Casimir bounds for Mn₈ as a doubly bridged double cubane

All 8 sites are Mn²⁺ (s = 5/2). H = Σ J Sᵢ·Sⱼ over 14 bonds (model values, cm⁻¹):
J = 3 on 3–6, 4–5
J = 1 on 1–2, 1–3, 1–4, 2–3, 2–4, 3–4, 5–6, 5–7, 5–8, 6–7, 6–8, 7–8
Bound E₀, the lowest of its 1,679,616 energies, by splitting H into solvable pieces.

Bounds are rounded outwards (lower ones down, upper ones up). Gaps, the slack and its shares come from the printed numbers.

If H is a sum of pieces, E₀ is at least the sum of their lowest eigenvalues. S(A) sums the spins on the sites A, so S(A)² = Σ s(s+1) + 2Σ Sᵢ·Sⱼ. Two such spins of sizes a and b, coupled to c (written a ⊗ b → c), have S(A)·S(B) = [c(c+1) − a(a+1) − b(b+1)]/2. Images are under the 16 symmetries generated by (7 8), (3 4)(5 6), (1 2) and (1 7)(2 8)(3 5)(4 6).

Minimizing each bond, E₀ ≥ −12×(5/2)×(5/2 + 1) − 2×3×(5/2)×(5/2 + 1) = −157.5. That would need S₃·S(1,2,4,6) = −4×8.75 = −35, below its minimum −27.5.

A star is a site with some of its neighbours. A linear program shares the couplings among stars:
  S₃·S(1,2,6) ≥ −(5/2)×(15/2 + 1) = −21.25; likewise S₄·S(1,2,5), S₅·S(4,7,8) and S₆·S(3,7,8)
  0.5 S₃·S(4,6) ≥ −0.5×(5/2)×(5 + 1) = −7.5; likewise S₄·S(3,5), S₅·S(4,6) and S₆·S(3,5)
  S₁·S₂ ≥ −(5/2)×(5/2 + 1) = −8.75; likewise S₇·S₈
Pairs in several pieces get their full J: 2×0.5 = 1 on 3–4; 2×1 + 2×0.5 = 3 on 3–6 (and pairs equivalent by symmetry). So E₀ ≥ −4×21.25 − 4×7.5 − 2×8.75 = −132.5. No weights do better: ⟨Sᵢ·Sⱼ⟩ = −8.75 on 1–2, 3–6, 4–5, 7–8; −6.25 on 1–3, 1–4, 2–3, 2–4, 3–4, 5–6, 5–7, 5–8, 6–7, 6–8 obeys all such inequalities at this energy. But it makes S(1,2,3,4)² = 35 + 2×(−8.75 − 5×6.25) = −45, below its minimum 0.

Adding triangles and tetrahedra:
  0.5 S(1,2,3,4)² ≥ 0; likewise S(5,6,7,8)²
  3 S₃·S₆ ≥ −3×(5/2)×(5/2 + 1) = −26.25; likewise S₄·S₅
Subtract the squares' s(s+1) terms, 4×8.75 = 35. So E₀ ≥ −2×26.25 − 35 = −87.5. Bicliques such as S(1,2)·S(3,4) gain nothing.

S(A)², S(B)² and S(A)·S(B) commute, so mixed pieces are solvable too, bonded or not:
  (1/2) S₃·S(1,2,4,6) + (1/8) S(1,2,4,6)² is least at 5/2 ⊗ 5 → 5/2: (1/2)×(−15) + (1/8)×30 = −15/4 [4 images]
  −(1/4) S₃·S(5,7,8) + (1/8) S(5,7,8)² is least at 5/2 ⊗ 5/2 → 5: −(1/4)×(25/4) + (1/8)×(35/4) = −15/32 [4 images]
  2 S₃·S₆ ≥ −2×(5/2)×(5/2 + 1) = −35/2; likewise S₄·S₅
Pairs in several pieces get their full J: 4×1/4 = 1 on 1–2; 1/2 + 2×1/4 = 1 on 1–3; 1/4 − 1/4 = 0 on 1–5; 2×1/2 = 1 on 3–4; 2×1/4 − 2×1/4 = 0 on 3–5; 2 + 2×1/2 = 3 on 3–6 (and pairs equivalent by symmetry). Subtract the squares' s(s+1) terms, (7/2)×(35/4) = 245/8. So E₀ ≥ −4×15/4 − 4×15/32 − 2×35/2 − 245/8 = −165/2.

Any state's mean energy bounds E₀ from above. A collinear state with 2, 3, 5, 7 down frustrates 1–4, 2–3, 5–7, 6–8 and gives −2×18.75 − 8×6.25 + 4×6.25 = −62.5. In a coupled state Sᵢ acts as gᵢS(A) (projection theorem), with g = 1 at first. Joining A to B adds the energy K times the product S(A)·S(B), where K = Σ J gᵢgⱼ over the bonds between them:
  Align S(3,5) to 5: g = 1/2.
  Align S(4,6) to 5: g = 1/2.
  S₇ with S₈, 5/2 ⊗ 5/2 → 0: product (0 − 8.75 − 8.75)/2 = −8.75, K = 1, energy −8.75.
  S₁ with S₂, 5/2 ⊗ 5/2 → 0: product (0 − 8.75 − 8.75)/2 = −8.75, K = 1, energy −8.75.
  S(3,5) with S(4,6), 5 ⊗ 5 → 0: product (0 − 30 − 30)/2 = −30, K = 2×1×(1/2)×(1/2) + 2×3×(1/2)×(1/2) = 2, energy −60.
So E₀ ≤ −2×8.75 − 60 = −77.5, with S = 0.

method | certified E₀ | relative gap to −79.142
14 bonds | ≥ −157.500 | 99.0%
+ 60 stars | ≥ −132.500 | 67%
+ 10 triangles and tetrahedra | ≥ −87.500 | 11%
+ 7 bicliques | ≥ −87.500 | 11%
10 pieces as above | ≥ −82.500 | 4.2%
SDP, ⟨O†O⟩ ≥ 0 for O linear in the spins (7 moments, <0.1 s) | ≥ −87.501 | 11%
SDP, O quadratic (67 moments, <0.1 s) | ≥ −79.261 | 0.15%
collinear | ≤ −62.500 | 21%
coupled | ≤ −77.500 | 2.1%
matrix-product state (6 multiplets kept, S = 0, 1 s) | ≤ −79.142 | 0

Uncertified ⟨Sᵢ·Sⱼ⟩, averaged over images, in the matrix-product state (coupled state in brackets): −8.75 (−8.75) on 1–2, 0.00 (0.00) on 1–3, −6.37 (−7.50) on 3–4, −8.15 (−7.50) on 3–6. The last split's slack, −79.142 + 82.5 = 3.358, divides among its pieces by how far their means in that state (from unrounded correlations) exceed their minima:
piece | mean | minimum | share with images
2 S₃·S₆ | −16.3 | −17.5 | 71%
0.5 S₃·S(1,2,4,6) + 0.125 S(1,2,4,6)² | −3.63 | −3.75 | 14%
−0.25 S₃·S(5,7,8) + 0.125 S(5,7,8)² | −0.35 | −15/32 | 14%
Rounding makes the shares total 99%.